Contact forces on a line: energy bounds for AABB and AAABB with masses 1 : 1

Particles on a continuous line, at zero total momentum, have H = Σpᵢ²/2mᵢ − Σgᵢⱼ δ(xᵢ − xⱼ), with ħ = 1, masses m_A = 1 and m_B = 1, and couplings g_AA = −1, g_AB = 4 and g_BB = 0. Like particles are bosons. Bound the bottom E of the spectrum of AABB and AAABB, and test its stability.

Bounds given as decimals are rounded outwards (lower ones down, upper ones up), and decimal values of ε down. Percentages come from the printed numbers.

Pairs. If the kinetic energy is shared out as Σaᵢⱼpᵢⱼ², with pᵢⱼ conjugate to xᵢ − xⱼ, each attractive pair contributes at least −g²/4a. With μ the reduced mass, the naive a = 1/[2μ(N − 1)], for N particles, drops the pairs' overall motion, and Hall and Post's a = (mᵢ + mⱼ)/(2μΣm) does not. Their optimized version also mixes spectators' momenta into each pᵢⱼ (particles are numbered alphabetically). Percentages are gaps to the best upper bound, relative to its size.
For AABB, the attractive pairs AB get a = 1/3 and E ≥ 4 × (−12) = −48 (168%), or a = 1/2 and E ≥ 4 × (−8) = −32 (79%). With p₁₃ = (p₁ − p₃)/2 − (3/35)p₂ + (3/35)p₄, the shares can be a = 0.72829, rounded down, and E ≥ −21.97 (23%).
For AAABB, the attractive pairs AB get a = 1/4 and E ≥ 6 × (−16) = −96 (258%), or a = 2/5 and E ≥ 6 × (−10) = −60 (124%). With p₁₄ = (p₁ − p₄)/2 − (39/314)(p₂ + p₃) + (3/314)p₅, the shares can be a = 0.6412, rounded down, and E ≥ −37.43 (40%).

Orderings. Cut space into the orderings of the particles, and split each contact's g into shares y and y′ for the two orderings that meet there. In one ordering, give the particles numbers u that step up by y from left to right. Completing the squares |∂ᵢΨ + 2mᵢuᵢΨ|², with Σmu shifted to 0, absorbs those shares and leaves the energy ε = −2[Σmu² − (Σmu)²/Σm], so E ≥ min ε. One choice is y = g/2. Another is Barta's, 2mᵢuᵢ = −∂ᵢ ln ψ for ψ = exp(−Σκᵢⱼ|xᵢ − xⱼ|) with κ = μg, and then ε is ψ's local energy. Mirror images are counted together.
For AABB, κ = −1/2 (AA), 2 (AB) and 0 (BB).
ordering | ε for y = g/2 | 2mu from ψ | its ε
AABB | −51/8 | −7/2, −9/2, 4, 4 | −129/4
ABAB | −40 | −7/2, 0, −1/2, 4 | −57/4
ABBA | −16 | −7/2, 0, 0, 7/2 | −49/4
BAAB | −25/2 | −4, 1/2, −1/2, 4 | −65/4
Halving is limited by ABAB, where u = (0, 2, 4, 6) and E ≥ −2[56 − 12²/4] = −40 (123%). Barta's choice is limited by AABB, and gives E ≥ −129/4 (80%).
For AAABB, κ = −1/2 (AA), 2 (AB) and 0 (BB).
ordering | ε for y = g/2 | 2mu from ψ | its ε
AAABB | −32/5 | −3, −4, −5, 6, 6 | −61
AABAB | −50 | −3, −4, 2, −1, 6 | −33
AABBA | −98/5 | −3, −4, 2, 2, 3 | −21
ABAAB | −35 | −3, −2, 0, −1, 6 | −25
ABABA | −80 | −3, −2, 0, 2, 3 | −13
BAAAB | −10 | −6, 1, 0, −1, 6 | −37
Halving is limited by ABABA, where u = (0, 2, 4, 6, 8) and E ≥ −2[120 − 20²/5] = −80 (199%). Barta's choice is limited by AAABB, and gives E ≥ −61 (128%).

Best shares. Maximizing min ε, with y + y′ ≥ g at each contact, is a convex problem, whose solution is rounded here. The last column compares its multipliers with the orderings' probabilities in the best one-term trial state, each rounded so that they add up to 1. For AABB:
ordering | y | ε | probability
AABB | −0.5, 3.26, 0 | −18.38 | 0.293 / 0.221
ABAB | 1.62, 0.74, 1.86 | −18.39 | 0.356 / 0.389
ABBA | 2.14, 0, 2.14 | −18.32 | 0.180 / 0.205
BAAB | 2.38, −0.5, 2.38 | −18.40 | 0.171 / 0.185
So E ≥ −18.40, and with six decimals in y, E ≥ −18.38 (2.6%, 0.06 s).
For AAABB:
ordering | y | ε | probability
AAABB | −0.5, −0.5, 3.85, 0 | −27.94 | 0.157 / 0.101
AABAB | −0.5, 2.28, 0.15, 2.31 | −28.05 | 0.199 / 0.175
AABBA | −0.5, 2.84, 0, 1.69 | −27.93 | 0.229 / 0.265
ABAAB | 0.9, 1.72, −0.5, 2.78 | −27.93 | 0.208 / 0.220
ABABA | 1.22, 1.16, 1.16, 1.22 | −28.04 | 0.122 / 0.166
BAAAB | 3.1, −0.5, −0.5, 3.1 | −28.04 | 0.085 / 0.073
So E ≥ −28.05, and with six decimals in y, E ≥ −27.98 (4.4%, 0.04 s).

Upper bounds. The state exp(−Σ c × gap between neighbours) is continuous if each rate c depends only on the two groups that the gap separates, and an ordering then has weight Π1/c, as does its mirror image.
For AABB, ψ has c = 7/2 (A|ABB), 4 (B|AAB), 8 (AA|BB) and 7/2 (AB|AB), and the weighted mean of its ε gives E ≤ −17.35. Rates (3.8, 4, 7.2, 4.1) give −17.77, and a sum of six such terms gives −17.91 (1 s).
For AAABB, ψ has c = 3 (A|AABB), 6 (B|AAAB), 7 (AA|ABB), 5 (AB|AAB) and 12 (BB|AAA), and the weighted mean of its ε gives E ≤ −25.36. Rates (3.7, 5.6, 7.3, 5.8, 10) give −26.59, and a sum of six such terms gives −26.80 (3.2 s).

Result. The same method bounds the fragments, whose energies are the break-up thresholds. For AABB, −18.38 ≤ E ≤ −17.91. The thresholds obey E(ABB) ≥ −8.58, E(AB) + E(AB) ≥ −8.00, E(AAB) ≥ −7.70 and E(BB) + E(AA) ≥ 0, so AABB is stable by at least 9.3. For AAABB, −27.98 ≤ E ≤ −26.80. The thresholds obey E(AABB) ≥ −18.38, E(AAB) + E(AB) ≥ −11.70, E(AAAB) ≥ −10.92 and E(ABB) + E(AA) ≥ −8.58, and the rest are no lower than the last, so AAABB is stable by at least 8.4.